Lower bounds from smaller clusters, for d d d K⁻ K⁻

Five point charges move in continuous three-dimensional space, with H = Σ pᵢ²/2mᵢ + Σᵢ<ⱼ qᵢqⱼ/rᵢⱼ and ħ = 1. Particles 1 to 5 are d, d, d, K⁻, K⁻, with charges +1, +1, +1, −1, −1 and masses 17.75, 17.75, 17.75, 4.672, 4.672 in muon masses, so that energies are in muonic hartree. Only Coulomb forces act, and nothing decays. E is the bottom of the spectrum, at zero total momentum. No exclusion principle is imposed, as if identical particles were bosons or all had different internal states. Labels such as 14 name groups of particles. Bound E by splitting H.

Bounds are rounded outwards (lower ones down, upper ones up). Gaps, and percentages of them, come from the printed numbers.

If H is split into pieces, E is at least the sum of their ground energies. An attraction −g/r with kinetic energy νk²/2, where the momentum k is conjugate to the separation, has the ground energy −g²/(2ν). An isolated pair has ν = 1/mᵢ + 1/mⱼ:
attracting pairs | g | ν | energy alone
14, 15, 24, 25, 34, 35 | 1 | 1/17.75 + 1/4.672 | −1.849

Drop the repulsions (12, 13, 23, 45) and divide each particle's kinetic energy equally among its attractions. Rounded down, the pairs get ν₁₄ = ν₁₅ = ν₂₄ = ν₂₅ = ν₃₄ = ν₃₅ = 0.09951, so E ≥ −½[6 × 1/0.09951] ≥ −30.148. Tuning the shares was found to gain under 1%.

At zero total momentum p₁ can be eliminated, and any combination Σcₙpₙ with cⱼ − cᵢ = 1 (and c₁ = 0) is conjugate to the separation of i and j. A semidefinite program picks
k₁₄ = 0.43p₂ + 0.43p₃ + p₄ + 0.316p₅, ν₁₄ = 0.1522
k₁₅ = 0.43p₂ + 0.43p₃ + 0.316p₄ + p₅, ν₁₅ = 0.1522
k₂₄ = −0.43p₂ + 0.57p₄ − 0.115p₅, ν₂₄ = 0.1522
k₂₅ = −0.43p₂ − 0.115p₄ + 0.57p₅, ν₂₅ = 0.1522
k₃₄ = −0.43p₃ + 0.57p₄ − 0.115p₅, ν₃₄ = 0.1522
k₃₅ = −0.43p₃ − 0.115p₄ + 0.57p₅, ν₃₅ = 0.1522
To three decimals, Σνk² is 0.113p₂² + 0.113p₃² + 0.27p₄² + 0.27p₅² + 0.113p₂·p₃ + 0.113p₂·p₄ + 0.113p₂·p₅ + 0.113p₃·p₄ + 0.113p₃·p₅ + 0.113p₄·p₅, and twice the kinetic energy is 0.113p₂² + 0.113p₃² + 0.27p₄² + 0.27p₅² + 0.113p₂·p₃ + 0.113p₂·p₄ + 0.113p₂·p₅ + 0.113p₃·p₄ + 0.113p₃·p₅ + 0.113p₄·p₅. Unrounded, the latter minus the former is positive semidefinite. So E ≥ −½[6 × 1/0.1522] ≥ −19.711.

A triple can also keep part of a repulsion. Each takes a positive part of the kinetic form, which fixes its three ν (rounded here, with their shares of the isolated values; the rest of each is spent in triples that lack that pair). Its energy is at least inf (hφ)/φ for its Hamiltonian h and any φ > 0 (Barta). Here log φ is a polynomial of 255 terms in compactified distances, and Bernstein expansions verify the infimum. With optimized shares:
145 (and likewise 245, 345): potential −0.18/r₁₄ − 0.18/r₁₅ + (1/3)/r₄₅, with ν₁₄ = 0.03968 (15%), ν₁₅ = 0.03968 (15%), ν₄₅ < 0.00001. Its pair 14 alone would have −0.4083, and the triple is above −0.4089.
124 (and likewise 125, 134, 135, 234, 235): potential −0.41/r₁₄ − 0.41/r₂₄ + 0.5/r₁₂, with ν₁₄ = 0.09240 (34%), ν₂₄ = 0.09240 (34%), ν₁₂ = 0.00023 (0.20%). Its pair 14 alone would have −0.9096, and the triple is above −0.9158.
So E ≥ −3 × 0.4089 − 6 × 0.9158 ≥ −6.722.

From above, 300 correlated Gaussians give E ≤ −4.219, in ball arithmetic. Relative to that energy:
pieces | E ≥ | gap | seconds
pairs, equal shares | −30.148 | 615% | –
pairs, mixed momenta | −19.711 | 367% | 0.01
triples | −6.722 | 59% | 40
Thus −6.722 ≤ E ≤ −4.219, from the row for triples. Triples close 84% of the gap that pairs leave.

The rest is uncertified. The triples' own trial energies add up to −6.684, so up to about 1.5% of their gap comes from bounding them, and the rest from the splitting. With the repulsions dropped, the best triples would give about −19.0. In the Gaussian state the repulsion is 4.71 (12, 13, 23) and 1.77 (45), or 42% of the pairs' gap of 15.492. Each triple's mean in that state exceeds its bound. The last column is the loss, relative to |E|, of the best splitting without that triple and its copies.
triple | mean | excess, over all copies | loss without it
145 (×3) | −0.0625 | 1.0392 | 25%
124 (×6) | −0.6719 | 1.4634 | 199%

The relaxations' optimal ⟨1/r⟩, beside the Gaussian state's:
pairs | coupling | pairs' optimum | triples' optimum | Gaussians
12, 13, 23 | +1 | dropped | 0.084 | 1.57
14, 15, 24, 25, 34, 35 | −1 | 6.57 | 2.3 | 2.49
45 | +1 | dropped | under 0.01 | 1.77